Proving Temple's hypothesis for ¹Σ⁺, ³Σ⁺ and ³Π in FHe⁹⁺ at R = 0.6 bohr

Two electrons move in the continuum around fixed nuclei: F and He are a distance R apart, where R = 0.6. In atomic units Ĥ = h₁ + h₂ + 1/r₁₂, with h = −∇²/2 − 9/r_F − 2/r_He. Energies omit the nuclear repulsion, 18/0.6 = 30. The point group is C∞v, of whose rotations about the z axis only multiples of 45° are used to sort the states. In each of the sectors ¹Σ⁺ (totally symmetric), ³Σ⁺ and ³Π (transforming like x), the levels are E₀ ≤ E₁ ≤ …, with each multiplet counted once. How much repulsion must a bound on E₁ keep for Temple's inequality to bound E₀?

Bounds are rounded outwards (lower ones and ρ down, upper ones up). Gaps and widths come from the printed numbers, and the gaps are rounded up.

For a normalized ψ of K symmetrized correlated Gaussians, λ = ⟨Ĥ⟩ is an upper bound and r = (Ĥ − λ)ψ is the residual. If λ < ρ ≤ E₁, then (Ĥ − E₀)(Ĥ − ρ) ≥ 0, which gives Temple's E₀ ≥ λ − ‖r‖²/(ρ − λ). Even with half its kinetic energy, h is certified to stay above −87. So with T the electrons' kinetic energy and any s > 0, Ĥ + c ≥ (T + s)/2 for c = 174 + s/2. Dividing the product by Ĥ + c discounts the residual's short wavelengths, and gives the weighted bound E₀ ≥ λ − μ(ρ + c)/(ρ − λ) for a certified μ ≥ 2⟨r|(T + s)⁻¹|r⟩. Both norms are rounded up far enough to cover the rounding of λ.

The states of h below −5.2 are counted by the eigenvalues above 1 of its Birman–Schwinger kernel. Expanding that in 1300 Sturmians, with a bound on the rest, shows that eigenvalue number 15 is at most 0.894, so there are only 14: 6×σ + 3×π + δ. Gaussian orbitals |i⟩ approximate those, and 6×σ + 3×π + δ more, marked °, allow for correlation. Bounds on their residuals prove h ≥ Σ eᵢ|i⟩⟨i| − 5.2(1 − P), where P projects on all 28. These are the main ones used below, with their radius about the centre of charge, their mean inverse distance from each kind of centre (which shows where they sit) and their e:

orbital | √⟨r²⟩ | ⟨1/r_F⟩ | ⟨1/r_He⟩ | e
1σ | 0.220 | 8.99 | 1.68 | −43.850
2σ | 0.544 | 2.31 | 3.06 | −15.381
1π | 0.579 | 2.34 | 1.46 | −12.945
3σ | 0.710 | 2.33 | 1.06 | −12.210
4σ | 0.93 | 1.45 | 1.79 | −7.495
2π | 1.0 | 1.21 | 1.27 | −6.783
5σ | 1.2 | 1.10 | 1.23 | −6.702
3π | 1.3 | 1.09 | 0.82 | −6.058
6σ | 1.5 | 1.08 | 0.65 | −5.764
7σ° | 1.0 | 1.82 | 1.86 | −2.945
4π° | 1.1 | 1.80 | 1.10 | −2.103
8σ° | 1.0 | 1.95 | 2.32 | −1.609
9σ° | 0.96 | 1.89 | 2.75 | −1.140
5π° | 0.68 | 2.58 | 1.75 | −0.395
11σ° | 0.37 | 6.65 | 2.02 | 20.479
6π° | 0.37 | 6.32 | 1.65 | 20.704
12σ° | 0.33 | 14.84 | 1.63 | 33.889

Without repulsion a configuration has its bare energy, the sum of its e. A state with an electron outside P is only known to lie above −43.850 − 5.2 = −49.050, a ceiling on every bound from these orbitals. Bazley's projection restores part of the repulsion: by Cauchy–Schwarz, 1/r₁₂ is at least the operator that is (Q r₁₂ Q)⁻¹ on a set Q of configurations and 0 elsewhere, so that replacement lowers every level. A bound is set either by an eigenvalue of the matrix inside Q or by something left outside. Q starts from the lowest two configurations. Each later step adds the lowest one outside if that holds the bound down, and otherwise the one that gains most at that step. The first few give a certificate: with their bare energies D on a diagonal and a rounded matrix M ≥ Q r₁₂ Q, completing squares in D + M⁻¹ − x leaves as many negative ones as there are eigenvalues below x. That is done with the exact M⁻¹ and shown rounded, without terms under 0.0005, and rounding M and x can leave it a little below the table's row for the same configurations. The conclusions use each table's last row, and not these short certificates. Each table also shows how far below λ the two bounds on E₀ fall with that ρ, rounded up.

¹Σ⁺ has 12·13/2 (σ⊗σ) + 6·7/2 (π⊗π) + 2·3/2 (δ⊗δ) = 102 configurations. With K = 128 (12 s), λ = −82.2273867, ‖r‖² = 31.3, s = 50, c = 199 and μ = 4.07×10⁻⁶.

added to Q | its bare energy | ρ set by | ρ | ρ − λ | Temple gap | weighted gap
nothing |  | 1σ 2σ | −59.231 | 22.9963867 | 1.37 | 0.0000248
(1σ)² | −43.850 − 43.850 = −87.700 | 1σ 2σ | −59.231 | 22.9963867 | 1.37 | 0.0000248
1σ 2σ | −43.850 − 15.381 = −59.231 | Q's matrix | −57.472 | 24.7553867 | 1.27 | 0.0000233
1σ 5σ | −43.850 − 6.702 = −50.552 | Q's matrix | −57.427 | 24.8003867 | 1.27 | 0.0000233
1σ 7σ° | −43.850 − 2.945 = −46.795 | Q's matrix | −57.377 | 24.8503867 | 1.26 | 0.0000232
1σ 4σ | −43.850 − 7.495 = −51.345 | Q's matrix | −57.304 | 24.9233867 | 1.26 | 0.0000232
1σ 11σ° | −43.850 + 20.479 = −23.371 | Q's matrix | −57.243 | 24.9843867 | 1.26 | 0.0000231
all 102 |  | Q's matrix | −57.090 | 25.1373867 | 1.25 | 0.0000230

Dropping the repulsion already gives ρ > λ. For the first three, with x = −57.433:

rows of M | rows of M⁻¹, to four decimals | diagonal of D + M⁻¹ − x
0.245  −0.044  −0.018 | 4.1497  0.3384  0.0997 | −26.1173
−0.044  0.579  −0.134 | 0.3384  1.8004  0.2054 | 0.0024
−0.018  −0.134  1.204 | 0.0997  0.2054  0.8549 | 7.7359

The quadratic form is about −26.117(v₁ − 0.013v₂ − 0.004v₃)² + 7.736(v₃ + 0.027v₂)² + 0.0012v₂². Outside Q nothing is below 1σ 3σ at −56.060, so E₁ ≥ −57.433, against the table's −57.427.

³Σ⁺ has 12·11/2 (σ⊗σ) + 6·5/2 (π⊗π) + 2·1/2 (δ⊗δ) = 82 configurations. With K = 256 (40 s), λ = −57.320152, ‖r‖² = 27.3, s = 50, c = 199 and μ = 2.08×10⁻⁵.

added to Q | its bare energy | ρ set by | ρ | ρ − λ | Temple gap | weighted gap
nothing |  | 1σ 3σ | −56.06 | 1.260152 | 21.7 | 0.002360
1σ 2σ | −43.850 − 15.381 = −59.231 | 1σ 3σ | −56.06 | 1.260152 | 21.7 | 0.002360
1σ 3σ | −43.850 − 12.210 = −56.060 | Q's matrix | −54.50 | 2.820152 | 9.69 | 0.001066
1σ 6σ | −43.850 − 5.764 = −49.614 | Q's matrix | −54.44 | 2.880152 | 9.48 | 0.001044
1σ 8σ° | −43.850 − 1.609 = −45.459 | Q's matrix | −54.40 | 2.920152 | 9.35 | 0.001030
1σ 9σ° | −43.850 − 1.140 = −44.990 | Q's matrix | −54.36 | 2.960152 | 9.23 | 0.001017
1σ 12σ° | −43.850 + 33.889 = −9.961 | Q's matrix | −54.34 | 2.980152 | 9.17 | 0.001010
all 82 |  | Q's matrix | −54.27 | 3.050152 | 8.96 | 0.000987

Dropping the repulsion already gives ρ > λ. For the first three, with x = −54.444:

rows of M | rows of M⁻¹, to four decimals | diagonal of D + M⁻¹ − x
0.604  −0.038  −0.007 | 1.6625  0.1046  0.0225 | −3.1245
−0.038  0.643  −0.181 | 0.1046  1.6223  0.2163 | 0.0063
−0.007  −0.181  1.361 | 0.0225  0.2163  0.7636 | 5.5936

The quadratic form is about 5.594(v₃ + 0.004v₁ + 0.039v₂)² − 3.125(v₁ − 0.033v₂)² + 0.0014v₂². Outside Q nothing is below 1σ 4σ at −51.345, so E₁ ≥ −54.444, against the table's −54.44.

³Π has 12·6 (σ⊗π) + 6·2 (π⊗δ) = 84 configurations. With K = 128 (18 s), λ = −54.75638, ‖r‖² = 33.2, s = 50, c = 199 and μ = 9.19×10⁻⁵. This ψ also reaches ³Φ, which Bazley's bound puts above −49.050.

added to Q | its bare energy | ρ set by | ρ | ρ − λ | Temple gap | weighted gap
nothing |  | 1σ 2π | −50.64 | 4.11638 | 8.07 | 0.00332
1σ 1π | −43.850 − 12.945 = −56.795 | 1σ 2π | −50.64 | 4.11638 | 8.07 | 0.00332
1σ 2π | −43.850 − 6.783 = −50.633 | 1σ 3π | −49.91 | 4.84638 | 6.86 | 0.00283
1σ 3π | −43.850 − 6.058 = −49.908 | Q's matrix | −49.64 | 5.11638 | 6.49 | 0.00269
1σ 5π° | −43.850 − 0.395 = −44.245 | Q's matrix | −49.58 | 5.17638 | 6.42 | 0.00266
1σ 4π° | −43.850 − 2.103 = −45.953 | Q's matrix | −49.54 | 5.21638 | 6.37 | 0.00264
1σ 6π° | −43.850 + 20.704 = −23.146 | Q's matrix | −49.54 | 5.21638 | 6.37 | 0.00264
all 84 |  | Q's matrix | −49.52 | 5.23638 | 6.35 | 0.00263

Dropping the repulsion already gives ρ > λ. For the first three, with x = −49.635:

rows of M | rows of M⁻¹, to four decimals | diagonal of D + M⁻¹ − x
0.575  −0.077  −0.156 | 1.8155  0.1231  0.2208 | −5.3445
−0.077  1.014  0.068 | 0.1231  0.9982  −0.0391 | 0.0002
−0.156  0.068  1.245 | 0.2208  −0.0391  0.8330 | 0.5600

The quadratic form is about −5.344(v₁ − 0.023v₂ − 0.041v₃)² + 0.569(v₃ − 0.060v₂)² + 0.0010v₂². Outside Q nothing is below the ceiling at −49.050, so E₁ ≥ −49.635.

Below, E₀ is enclosed by λ and the smallest gap. Separate Ritz calculations bound E₁ from above. The width of E₀'s enclosure is given relative to the ionization energy (the ion's ground energy, from a separate trial function, less this level's upper bound: −43.845 + 82.227 = 38.382 for ¹Σ⁺, −43.845 + 57.320 = 13.475 for ³Σ⁺, −43.845 + 54.756 = 10.911 for ³Π).

sector | leading configurations of E₀ → E₁ (uncertified) | E₀ | width | E₁ | E₁ − E₀
¹Σ⁺ | (1σ)² (over 99%) → 1σ 2σ (98%) | [−82.2274097, −82.2273867] | 0.000060% | [−57.09, −57.016] | [25.137, 25.212]
³Σ⁺ | 1σ 2σ (99%) → 1σ 3σ (99%) | [−57.321139, −57.320152] | 0.0073% | [−54.27, −54.241] | [3.050, 3.081]
³Π | 1σ 1π (99%) → 1σ 2π (over 99%) | [−54.75901, −54.75638] | 0.024% | [−49.52, −49.453] | [5.236, 5.307]

The second Ritz value of ψ's Gaussians, −56.694 in ¹Σ⁺ and −49.183 in ³Π, is above E₁ and would be a false ρ. The lowest triplet is ³Σ⁺, as the same methods give ³Π ≥ −54.75901, ³Δ ≥ −49.142 and at least −49.050 in every other sector.